Weighted cluster bounds for the Hubbard model on the stacked kagome lattice at n = 1

Spin-½ electrons move on an infinite three-dimensional lattice with sites A, B and C in each cell. Each cell's bonds, with the far end's cell offset in brackets, are of two types:
  α: A–B, A–C, B–C, B–A(1,0,0), C–A(0,1,0), B–C(1,−1,0), with t = 1
  β (between layers): A–A(0,0,1), B–B(0,0,1), C–C(0,0,1), with t = 0.5
Each site has six bonds.

  H = −Σ_bonds t T_ij + Σ_sites U d_i,

with T_ij = Σ_σ (c†_iσ c_jσ + h.c.), n_i = n_i↑ + n_i↓ and d_i = n_i↑ n_i↓. Here U = 8. There is n = 1 electron per site, and e is the ground-state energy per site. How well do clusters of 2 to 8 sites, and stars, bound e from below?

Bounds are rounded outwards (lower ones down, upper ones up), and levels are rounded down unless marked “about”. Unless stated otherwise, gaps and percentages come from the printed numbers.

Single bonds. Sharing each site's terms equally among its bonds writes H as a sum of two-site operators h.
  α, 6 per cell: h = −T_12 + (4/3)(d_1 + d_2). Its covalent and even ionic singlets form [[0, −2], [−2, 4/3]]. With N = 0 to 4 electrons the lowest levels are 0, −1, 2/3 − (2/3)√10 ≥ −1.4416, 1/3 and 8/3.
  β, 3 per cell: h = −0.5 T_12 + (4/3)(d_1 + d_2). Its covalent and even ionic singlets form [[0, −1], [−1, 4/3]]. The levels are 0, −0.5, 2/3 − (1/3)√13 ≥ −0.5352, 5/6 and 8/3.
The minima add, so e ≥ [6 × (−1.4416) + 3 × (−0.5352)]/3 = −3.4184.

Stars. Give each site its own terms, with μ = 4, and half of each of its bonds. Its neighbours then enter through a single orbital 2, with hopping ½√(Σt²).
  Σt² = 4 × 1² + 2 × 0.5², so h = −√1.125 T_12 + 8 d_1 − 4 n_1, with lowest levels 0, −2 − 0.25√82 ≥ −4.2639, −2 − 0.5√34 ≥ −4.9155, −2 − 0.25√82 ≥ −4.2639 and 0 for N = 0 to 4.
So e ≥ [3 × (−4.9155) + 4 × 3]/3 = −0.9155.

Upper bounds come from trial states. Uncorrelated sites, filled at random so as to minimize just the on-site terms, have energy 0. A Hartree–Fock state in a doubled cell (local spins up to 0.45, hardly any net spin) gives e ≤ −0.4192. Separate rods holding 16/27 of the bonds, in matrix-product states of bond dimension 120, give e ≤ −0.4192. A gap is the distance from a lower bound to −0.4192, relative to the energy 0.4192 gained over the uncorrelated sites.

Anderson's clusters. Averaging a ground state over the lattice's symmetries keeps its energy and gives equivalent terms equal means. All sites are equivalent. So if a cluster operator h has the same total coefficient, for each type of term, as one cell of H − μ Σ n_i, then 3e − 3μ = ⟨h⟩, which is at least the lowest level λ of h over all sectors of particle number and Sᶻ. Each bound has its own best μ, and a cluster's means refer to a mixture of the lowest states of h with the right density. The table gives the lower bound on e when each total is shared equally, and when the shares are optimized. Sites are named by position, so B100 is site B of cell (1,0,0).
row | sites | shape | bonds | largest sector | equal weights | optimized | gap | seconds
(a) | A000 B000 A001 | path | 1α 1β | 9 | −2.9541 | −2.5691 | 513% | <0.1
(b) | A000 B000 C000 A001 | triangle, one dangling site | 3α 1β | 36 | −1.4664 | −1.2281 | 193% | <0.1
(c) | A000 B000 C000 A001 B001 | triangle, 4-ring | 4α 2β | 100 | −1.3373 | −1.0954 | 161% | 0.1
(d) | A010 B010 C010 B011 C100 | triangle, two dangling sites | 4α 1β | 100 | −1.4608 | −1.0870 | 159% | 0.3
(e) | A000 B000 C000 A001 B001 C001 | two triangles, three 4-rings | 6α 3β | 400 | −0.9916 | −0.9916 | 137% | 0.2
(f) | A010 B010 C010 B011 C100 A110 | two triangles, one dangling site | 6α 1β | 400 | −1.3761 | −0.9411 | 124% | 0.4
(g) | A000 B000 C000 A001 B001 C001 A010 | two triangles, three 4-rings, one dangling site | 7α 3β | 1225 | −1.0794 | −0.9503 | 127% | 1
(h) | B010 A011 B011 C011 B012 C101 A111 | two triangles, two dangling sites | 6α 2β | 1225 | −1.2319 | −0.8256 | 97% | 1
(i) | A010 B010 C010 A011 B011 C011 C100 A110 | three triangles, three 4-rings | 9α 3β | 4900 | −0.9481 | −0.8385 | 100% | 5
(j) | A010 B010 A011 B011 C011 B012 C101 A111 | two triangles, 4-ring, one dangling site | 7α 3β | 4900 | −1.2337 | −0.8204 | 96% | 12
With equal weights (f), (g), (h) and (j) each lose to some smaller cluster. Optimized, (f) with 6 sites beats every equal-weight row. At equal size, optimized (d) beats (c), (f) beats (e), (h) beats (g) and (j) beats (i) despite having fewer bonds.

Number the sites as listed, from 1. Row (a) has bonds α 12, β 13. Its optimized weights, at μ = 4, round to
  h = −6 T_12 − 1.5 T_13 + 16 d_1 + 8.02 d_2 − 0.02 d_3 − 8 n_1 − 4.01 n_2 + 0.01 n_3.
With 0, 1, 2, … electrons the lowest levels are about 0.00, −12.45, −19.707, −19.707, −19.707, −12.45, 0.00. The proved minimum gives e ≥ [−19.7073 + 4 × 3]/3 = −2.5691.

Row (d) has bonds α 12 13 23 25, β 24. Its optimized weights, at μ = 4.66, round to
  h = −4(T_12 + T_23)/2 − 0.88 T_13 − 1.12 T_25 − 1.5 T_24 + 6.57(d_1 + d_3)/2 + 16.21 d_2 + 1.15 d_4 + 0.07 d_5 − 4.84(n_1 + n_3)/2 − 8.64 n_2 − 0.51 n_4 + 0.01 n_5.
The levels are about 0.00, −10.16, −15.26, −16.38, −17.237, −17.243, −17.244, −16.93, −15.47, −12.84, −3.96. The proved minimum gives e ≥ [−17.2438 + 4.66 × 3]/3 ≥ −1.0880. A separate certificate, not shown, has less rounded coefficients, and its own minimum over all particle numbers gives −1.0870.

Row (f) has bonds α 12 13 23 25 26 56, β 24. Its optimized weights, at μ = 4.47, round to
  h = −5.52(T_12 + T_23 + T_25 + T_26)/4 − 0.48(T_13 + T_56)/2 − 1.5 T_24 + 5.31(d_1 + d_3 + d_5 + d_6)/4 + 17.75 d_2 + 0.94 d_4 − 3.65(n_1 + n_3 + n_5 + n_6)/4 − 9.2 n_2 − 0.56 n_4.
The levels are about 0.00, −10.27, −13.48, −14.52, −15.39, −15.98, −16.233, −16.191, −15.97, −15.40, −14.83, −12.42, −2.82. The proved minimum gives e ≥ [−16.2331 + 4.47 × 3]/3 ≥ −0.9411.

Row (h) has bonds α 23 24 34 36 37 67, β 13 35. In its certificate, at μ = 4.4, h is the sum over rows of the coefficient times the average of the operators.
operators | equal share | mean at equal shares (uncertified) | optimized coefficient, rounded
T_ij on α bonds, total −6:
  T_23, T_34, T_36, T_37 | 2/3 | 0.47 | −5.34
  T_24, T_67 | 1/3 | 1.46 | −0.66
d_i, total 24:
  d_1, d_5 | 2/7 | 0.11 | 0
  d_2, d_4, d_6, d_7 | 4/7 | 0.08 | 7.33
  d_3 | 1/7 | 0.17 | 16.67
n_i, total −13.2:
  n_1, n_5 | 2/7 | 1.09 | 0
  n_2, n_4, n_6, n_7 | 4/7 | 0.95 | −4.54
  n_3 | 1/7 | 1.04 | −8.66
The terms that leave no choice add −1.5(T_13 + T_35)/2.
The levels are about 0.00, −9.65, −12.91, −14.23, −15.29, −15.56, −15.677, −15.677, −15.677, −15.651, −15.46, −14.54, −13.64, −11.36, −2.40. The proved minimum gives e ≥ [−15.6768 + 4.4 × 3]/3 = −0.8256. Equal weights let ⟨T_24⟩ exceed ⟨T_23⟩ by 0.99, and the optimum brings both to about 0.66.

Reweighting (h) gains 0.4063, or 50% of its gap at equal weights. By the unrounded bounds of separate runs, reweighting only T_ij gives 28% of that gain, only n_i gives 15% and only d_i gives 8%. Reweighting all but T_ij gives 39%, all but n_i gives 42% and all but d_i gives 29%.

The gap 0.4064 of (h) splits among the terms of H by the difference of their uncertified means:
term | coefficient per site | mean in the bound | in the best trial state | part of the gap
T_ij on α bonds | −2 | 0.660 | 0.353 | 0.614
T_ij on β bonds | −0.5 | 0.530 | 0.210 | 0.160
d_i | 8 | 0.095 | 0.049 | −0.368

Result: −0.8204 ≤ e ≤ −0.4192, a gap of 96%. The lower bound comes from row (j), by a separate certificate that is not shown.